Quantum energy of scalar vibrations on the square–hexagon–dodecagon lattice at T = 1/8

The infinite square–hexagon–dodecagon lattice has sites A to L in each cell (r₁,r₂). The bonds are A–B, A–C, A–L(0,−1), B–D, B–K(1,−1), C–D, C–E, D–F, E–G, E–H, F–I, F–J, G–J(−1,0), G–K, H–I, H–K, I–L, J–L and their translates, where a bare letter means cell 0. Each site has one displacement u, with mass 1. Bonds have energy ½κ(u − u′)², with κ = 1 on every bond. With ħ and Boltzmann's constant 1, bound W, the excess of the quantum over the classical mean energy per mode.

Bounds are rounded outwards (lower ones down, upper ones up), and the gaps between them come from the printed numbers.

W is the mean of g = T(y coth y − 1), y = 4√x, over the eigenvalues x = ω² of D, the matrix of force constants. As a sum of 2Tx/(x + ν²) over Matsubara frequencies ν, g(x) has derivatives of alternating sign. The largest absolute row sum of D is 6, so x ≤ 6.

Summing the squares in a row of Dᵏ gives the diagonal of D²ᵏ.
D²: 3² + 3×1² = 12; D⁴: 12² + 3×6² + 2² + 4×1² = 260; D⁶: 54² + 2×33² + 32² + 18² + 4×9² + 3×2² + 4×1² = 6782.

For k = 0, 1, …, the moments mₖ = ⟨xᵏ⟩ begin 1, 3, 12, 54, 260, 1308, 6782, 35934. The means of (6 − x)xᵏ begin 3, 6, 18, 64, 252, 1066.

A Gauss, Radau or Lobatto rule replaces the spectrum by a few weighted nodes with the same moments up to order K, fixing none, one or both ends of x's range as nodes. The others are the roots of a polynomial that is orthogonal under the weight which vanishes at those ends. The rule integrates a Hermite interpolant of g, whose remainder has one sign, so rules with a node at 0 give lower bounds and the others upper bounds.
K = 1: Lobatto gives (1/2) g(0) + (1/2) g(6), so W ≥ 0.549.
   Gauss gives g(3), so W ≤ 0.742.
K = 2: Radau gives (1/4) g(0) + (3/4) g(4), so W ≥ 0.656.
   Radau gives (3/4) g(2) + (1/4) g(6) ≈ 0.437 + 0.275, so W ≤ 0.712.
K = 3: Lobatto gives (1/6) g(0) + (2/3) g(3) + (1/6) g(6) ≈ 0 + 0.494 + 0.183, so W ≥ 0.677.
   Gauss, from the roots of x² − 6x + 6, gives 0.5000 g(3 − √3) + 0.5000 g(3 + √3) ≈ 0.2191 + 0.4813, so W ≤ 0.701.
K = 4: Radau, from the roots of 3x² − 22x + 34, gives (2/17) g(0) + 0.5221 g((11 − √19)/3) + 0.36021 g((11 + √19)/3) ≈ 0 + 0.323 + 0.362, so W ≥ 0.685.
   Radau, from the roots of 3x² − 14x + 10, gives 0.3602 g((7 − √19)/3) + 0.52215 g((7 + √19)/3) + (2/17) g(6) ≈ 0.1241 + 0.4427 + 0.1294, so W ≤ 0.697.
K = 5: Lobatto, from the roots of 3x² − 18x + 22, gives (1/11) g(0) + 0.4091 g((9 − √15)/3) + 0.40909 g((9 + √15)/3) + (1/11) g(6) ≈ 0 + 0.21628 + 0.37257 + 0.09998, so W ≥ 0.6888.
   Gauss, from the roots of 3x³ − 27x² + 64x − 30, gives 0.2647 g((9 − √51)/3) + (8/17) g(3) + 0.26471 g((9 + √51)/3) ≈ 0.07147 + 0.34872 + 0.27392, so W ≤ 0.6942.
K = 6: Radau, from the roots of 12x³ − 123x² + 366x − 290, gives (2/29) g(0) + 0.305329 g(1.2610) + 0.409769 g(3.4769) + 0.215936 g(5.5121) ≈ 0 + 0.1333 + 0.3308 + 0.2265, so W ≥ 0.6906.
   Radau, from the roots of 12x³ − 93x² + 186x − 70, gives 0.215936 g(0.4879) + 0.409769 g(2.52312) + 0.305329 g(4.739) + (2/29) g(6) ≈ 0.04899 + 0.27423 + 0.29417 + 0.07584, so W ≤ 0.6933.

Gaps are relative to the last row's midpoint, W ≈ 0.692, and some odd K are skipped.
K | W ≥ | W ≤ | gap/W
6 | 0.6906 | 0.6933 | 0.39%
7 | 0.6913 | 0.6928 | 0.22%
8 | 0.69177 | 0.69248 | 0.10%
10 | 0.69204 | 0.69225 | 0.030%
12 | 0.692138 | 0.692188 | 0.0072%
14 | 0.692160 | 0.692174 | 0.0020%
16 | 0.6921649 | 0.6921688 | 0.00056%
18 | 0.6921665 | 0.6921676 | 0.00016%
19 | 0.69216679 | 0.69216734 | 7.9×10⁻⁵%
These rules and 20 exact moments took 0.2 s. The Wigner–Kirkwood series begins 2 − 128/15 + 2048/35 − 425984/945 ≈ −398.8, with growing terms. Over a range of T, K = 8 gives:
T | W ≥ | W ≤
1/2 | 0.405491 | 0.405492
1/4 | 0.578653 | 0.578671
1/8 | 0.69177 | 0.69248
1/16 | 0.7513 | 0.7541
1/32 | 0.7811 | 0.7853

Taking diagonal elements on I alone, with moments 1, 3, 12, 54, 260, 1308, …, bounds its kinetic energy per coordinate: 0.40858339 ≤ ⟨p²/2m⟩ ≤ 0.40858367, where classically it is 1/16.